A two-dimensional donor with Rashba and Dresselhaus couplings, in a Zeeman field

In effective atomic units, H = ½p² + 0.75σ_xp_y − 0.25σ_yp_x − 0.25σ_z − 1/r, with Pauli matrices σ. The Rashba and Dresselhaus constants are 0.5 and 0.25, with x along [110]. Enclose E, the second level with J_z = L_z + σ_z/2 ≡ 1/2 mod 2, in the 2D continuum.

Bounds, including intermediate ones, are rounded outwards (lower ones down, upper ones up). Gaps and percentages come from the printed numbers.

Without the attraction, H₀ has the lowest band ½p² − √((0.75p_y)² + (0.25p_x)² + 0.25²). At its minimum the spin makes an angle with the field whose cosine is 4/9, and the energy is E₀ = −0.75²/2 − 0.25²/1.125 = −97/288.

Giving 0.235p² to the attraction puts its second level in this sector, n = 3/2, at −(2/9)/0.47. Then the band of H₀ − 0.235p² starts at −0.75²/1.06 − 0.53·0.25²/1.125 ≥ −0.5602. Together, E ≥ −1.0331.

To prove E ≥ ε, show that H − ε has at most one negative eigenvalue. For a share t of the kinetic energy, write H − ε = [t(p² + λ²)/2 − 1/r] + W. The bracket is diagonal in the Sturmians, which are Coulomb functions with the common exponent λ and ⟨1/r⟩ = 1. Its entries are tλn − 1, with n = radial nodes + |m| + ½, so only the first few are negative. If W ≥ 0, then W ≥ WP(PWP)⁻¹PW for any projector P (Aronszajn), and with P on a few Sturmians that leaves a finite matrix.

Now P takes all Sturmians with n ≤ N. The upper bound is Rayleigh–Ritz's in the same shells, with its own λ, and both are checked in interval arithmetic.
N | functions | λ | t | lower | upper | gap/binding | seconds, given λ
3/2 | 4 | 1 | 0.48 | −0.81 | −0.47 | 1.2 | 0.009
5/2 | 9 | 1 | 0.38 | −0.680 | −0.592 | 0.30 | 0.01
9/2 | 25 | 1 | 0.339 | −0.6319 | −0.6259 | 0.021 | 0.01
13/2 | 49 | 1 | 0.336 | −0.62913 | −0.62883 | 0.0010 | 0.02
19/2 | 100 | 1.2 | 0.277 | −0.62901301 | −0.6290107 | 7.9e-6 | 0.03
27/2 | 196 | 1 | 0.33 | −0.6290120928 | −0.6290120901 | 9.2e-9 | 0.04
The binding energy obeys 0.2922065345 ≤ E₀ − E ≤ 0.2922065373, and relative gaps use its lower end. The earlier lower bound falls short of the best upper one by 138% (shared kinetic energy).

Keeping only the lowest angular momenta, at N = 13/2 and the same λ, with t searched afresh:
max abs(m) | its weight in ψ at N = 27/2 (uncertified) | lower | upper
0 | 0.7272 | −1.21 | −0.47
1 | 0.1597 | −0.76 | −0.593
2 | 0.0907 | −0.662 | −0.618
3 | 0.0147 | −0.6325 | −0.6259
4 | 0.0065 | −0.62987 | −0.62824

The best Ritz function's moments (uncertified) are ⟨1/r⟩ ≈ 0.524, ⟨r⟩ ≈ 2.53, ⟨σ_xp_y⟩ ≈ −0.525, ⟨σ_yp_x⟩ ≈ 0.0609 and ⟨σ_z⟩ ≈ 0.650.

Other levels, bounded the same way:
sector | level | lower | upper | level − E ≥ | ≤
J_z ≡ −1/2 mod 2 | 1 | −2.11332 | −2.11331 | −1.48431 | −1.48429
J_z ≡ 1/2 mod 2 | 1 | −2.51601 | −2.51600 | −1.88700 | −1.88698

Varying a factor on the coupling:
factor | E₀ | binding at least | at most
0.3 | −0.25 | 0.23267 | 0.23268
0.7 | −0.2512 | 0.28613 | 0.28614
1 | −97/288 | 0.29220 | 0.29221
1.4 | −0.5796 | 0.27935 | 0.27936
So the binding energy isn't monotonic in it.